Weighted clusters for the spin-1/2 Heisenberg model on a modulated square lattice, J = (1, 0.5, 0.2, 0.8)

Spins 1/2 sit on an infinite square lattice with a periodic pattern of couplings. Its 2D cell has four sites (A, B1, B2, C), and B1(−1,0) is B1 shifted by (−1,0) cells. Each cell's eight bonds form four symmetry classes:
class 1, J₁ = 1: A–B1, A–B2 (making three-site paths)
class 2, J₂ = 0.5: A–B1(−1,0), A–B2(1,0) (making three-site paths)
class 3, J₃ = 0.2: B1–C, B2–C(0,−1) (making three-site paths)
class 4, J₄ = 0.8: B1–C(1,0), B2–C(−1,−1) (making three-site paths)
H = Σ J Sᵢ·Sⱼ counts each bond once, with ħ = 1. Bound the ground-state energy per site, e.

Bounds are rounded outwards (lower ones down, upper ones up). Unless stated otherwise, gaps and percentages come from the printed numbers.

Let c₁, c₂, c₃, c₄ be the means of ⟨S·S⟩ over each class. Then e = 0.5 c₁ + 0.25 c₂ + 0.1 c₃ + 0.4 c₄. Adding angular momenta shows 2c₄ ≥ −1 on a two-arm star (C, B1(−1,0), B2(1,1)), 2c₁ + c₂ ≥ −5/4 on a three-arm star (A, B1, B2, B1(−1,0)), c₁ + c₃ + c₄ ≥ −5/4 on a three-arm star (B1, A, C, C(1,0)) and c₁ + c₂ + c₄ ≥ −5/4 on a three-arm star (B1, A, A(1,0), C(1,0)). Multiplying by 0.1, 0.15, 0.1 and 0.1 and summing gives e ≥ −0.5375.

Any state bounds e from above. These repeat a unit along the given cell vectors, perhaps with commuting or disjoint gates on top, so that interval arithmetic can evaluate them on the infinite lattice.
optimized unit | repeated by | e ≤
four unentangled spins | (1,0) (0,1) | −0.3125 + 10⁻⁶
four spins with 8 commuting gates exp(−iθSᶻSᶻ), one a bond, in local axes | (1,0) (0,1) | −0.4259
one 16-site cluster | (2,0) (0,2) | −0.4241
one 16-site cluster joined by four 4-site gates | (2,0) (0,2) | −0.4422

For Anderson's cluster bound, spread one cell's total couplings, 2 for c₁, 1 for c₂, 0.4 for c₃ and 1.6 for c₄, over the matching terms in a cluster, to make an operator W. Averaged over its symmetry copies, ⟨W⟩ = 4e in the ground state, so e ≥ λ/4 for its lowest eigenvalue λ. The weights can be tuned, and other terms added with weights that cancel over equivalent places, since neither changes that average. These are five of 46 clusters tried with tuned weights, each the best trade-off of bound and simplicity in its size range, except V, picked as a weaker contrast:
I, B1 with its four neighbours and one further site: B1, A, A(1,0), C, C(1,0), B1(1,0)
II, B1 with its four neighbours and three further sites: B1, A, A(1,0), C, C(1,0), B1(1,0), B2(1,0), B2(1,1)
III, B1 with its four neighbours and six further sites: B1, A, A(1,0), C, C(1,0), B1(−1,0), B1(1,0), B2(1,0), B2(1,1), B2, A(−1,0)
IV, a class-1 bond with its six neighbours and five further sites: A, B1, A(1,0), B2(1,0), B1(−1,0), C, B2, C(1,0), A(−1,0), B1(1,0), B2(1,1), C(0,−1), C(−1,0)
V, C with its four neighbours and eight further sites: C, B1(−1,0), B2(1,1), B1, B2(0,1), A, A(0,1), C(1,0), C(−1,0), A(−1,0), A(1,1), B1(−2,0), B2(2,1)

The table has certified lower bounds on e, with the number of free weights in brackets. The gap is from a row's best bound to the best trial state's energy, relative to that energy's magnitude, 0.4422.
cluster | sites | bonds by class | equal weights | tuned weights | added pair terms | added four-site terms | gap | seconds
I | 6 | 2+1+2+1 | −0.5609 | −0.5065 (2) | −0.5064 (3) | none free | 15% | <0.1
II | 8 | 3+2+3+2 | −0.5923 | −0.4992 (6) | −0.4990 (7) | none free | 13% | 0.1
III | 11 | 5+4+3+3 | −0.5201 | −0.4886 (11) | −0.4841 (22) | not run | 9.5% | 0.5
IV | 13 | 5+4+5+4 | −0.5230 | −0.4844 (14) | −0.4807 (37) | not run | 8.7% | 12
V | 13 | 4+4+4+6 | −0.5373 | −0.4966 (5) | −0.4907 (12) | not run | 11% | 2
On IV, tuned weights close 48% of the gap from −0.5230 and added pair terms 4.6%. The 11 sites of III beat the 13 of V by 0.0066.

Number the sites of IV from 1 to 13. Each row's terms share its weight evenly.
for | terms | equal weight | mean in a ground state of that W | tuned weight
c₁ | 1–2 | 0.4 | −0.269 | 0.85
c₁ | 1–7 | 0.4 | −0.541 | 0.42
c₁ | 3–4 | 0.4 | −0.257 | 0.21
c₁ | 3–10 | 0.4 | −0.635 | 0.07
c₁ | 5–9 | 0.4 | −0.568 | 0.45
c₂ | 1–4 | 0.25 | −0.190 | 0.28
c₂ | 1–5 | 0.25 | −0.271 | 0.48
c₂ | 2–3 | 0.25 | −0.198 | 0.24
c₂ | 7–9 | 0.25 | −0.342 | 0
c₃ | 2–6 | 0.08 | −0.116 | 0.28
c₃ | 5–13 | 0.08 | −0.089 | 0.17
c₃ | 7–12 | 0.08 | −0.194 | −0.01
c₃ | 8–10 | 0.08 | −0.218 | −0.02
c₃ | 8–11 | 0.08 | −0.158 | −0.02
c₄ | 2–8 | 0.4 | −0.615 | 0.44
c₄ | 4–12 | 0.4 | −0.638 | 0.15
c₄ | 5–6 | 0.4 | −0.267 | 0.73
c₄ | 6–11 | 0.4 | −0.658 | 0.28
Equal weights let c₁ be −0.635 on 3–10 but −0.257 on the equivalent 3–4. Tuning gives these two terms the weights 0.070 and 0.21, and both means become −0.450 in a mixture of the tuned W's lowest states. For total Sᶻ = 1/2, 3/2, 5/2, 7/2, 9/2, W's lowest levels are −1.9374, −1.9124, −1.8088, −1.6434, −1.2984, and no other sector goes below the least of them. With these rounded weights, interval Cholesky factorization proves W ≥ −1.9375, so e ≥ −0.4844.

That optimum still tells apart operators that the lattice makes equivalent. Added terms equalize the sets (a), (b) and (c) in turn, each the best of up to four tried, using five of the 23 further free weights.
set | added terms | mean just before its turn | weight
(a) | S·S on 2–12 | −0.128 | 0.15
(a) | S·S on 4–8 | −0.192 | −0.08
(a) | S·S on 6–7 | −0.167 | −0.07
(b) | S·S on 1–10 | −0.148 | 0.01
(b) | S·S on 2–9 | −0.137 | 0.08
(b) | S·S on 3–7 | −0.205 | −0.09
(c) | S·S on 5–8 | −0.157 | 0.03
(c) | S·S on 11–13 | −0.219 | −0.03
The 18 earlier weights are now 1.1, 0.36, 0.09, 0.04, 0.41, 0.22, 0.41, 0.38, −0.01, 0.32, 0.16, −0.03, −0.02, −0.03, 0.76, 0.06, 0.6, 0.18. With this rounding, W ≥ −1.9289, so e ≥ −0.4823, a gain of 0.0021. With unrounded weights, the three steps bring 49%, 40% and 11% of the gain. The table's −0.4807 comes from a separate certificate, with all 37 free weights tuned to seven decimals.

The best lower bound is the table's entry for IV with added pair terms, whose certificate isn't printed. So −0.4807 ≤ e ≤ −0.4422, which is 0.1297 to 0.1682 below the unentangled state's −0.3125. Quantum Monte Carlo on 880 sites at temperature 1/40 gives an uncertified −0.4471 ± 0.0001, 87% of the way from the lower bound to the upper.
uncertified mean | optimum of cluster IV | best trial state | difference × coefficient in e
c₁ | −0.4524 | −0.4077 | 0.0224
c₂ | −0.1976 | −0.2321 | −0.0086
c₃ | −0.1595 | −0.1922 | −0.0033
c₄ | −0.4728 | −0.4030 | 0.0279
The last column adds up to 0.0384, which differs from cluster IV's gap of 0.0385 owing to rounding.

Retuning cluster IV, without added terms, at other values of J₃ gives these bounds, beside its uncertified means:
J₃ | e ≥ | c₁ | c₂ | c₃ | c₄
−0.4 | −0.4675 | −0.47 | −0.10 | 0.05 | −0.49
−0.2 | −0.4652 | −0.47 | −0.13 | −0.01 | −0.50
0 | −0.4703 | −0.46 | −0.17 | −0.10 | −0.49
0.4 | −0.5070 | −0.43 | −0.24 | −0.27 | −0.44
0.6 | −0.5369 | −0.42 | −0.26 | −0.33 | −0.41
1 | −0.6121 | −0.40 | −0.27 | −0.41 | −0.35
Used as a trial state at another J₃, the original ground state has energy e + (0.5 c₃)(J₃ − 0.2), which can't be below that row's bound. Since e ≤ −0.4422, J₃ = 1 gives c₃ ≥ (−0.6121 + 0.4422)/0.4 ≥ −0.425 and J₃ = −0.4 gives c₃ ≤ (−0.4675 + 0.4422)/(−0.3) ≤ 0.085.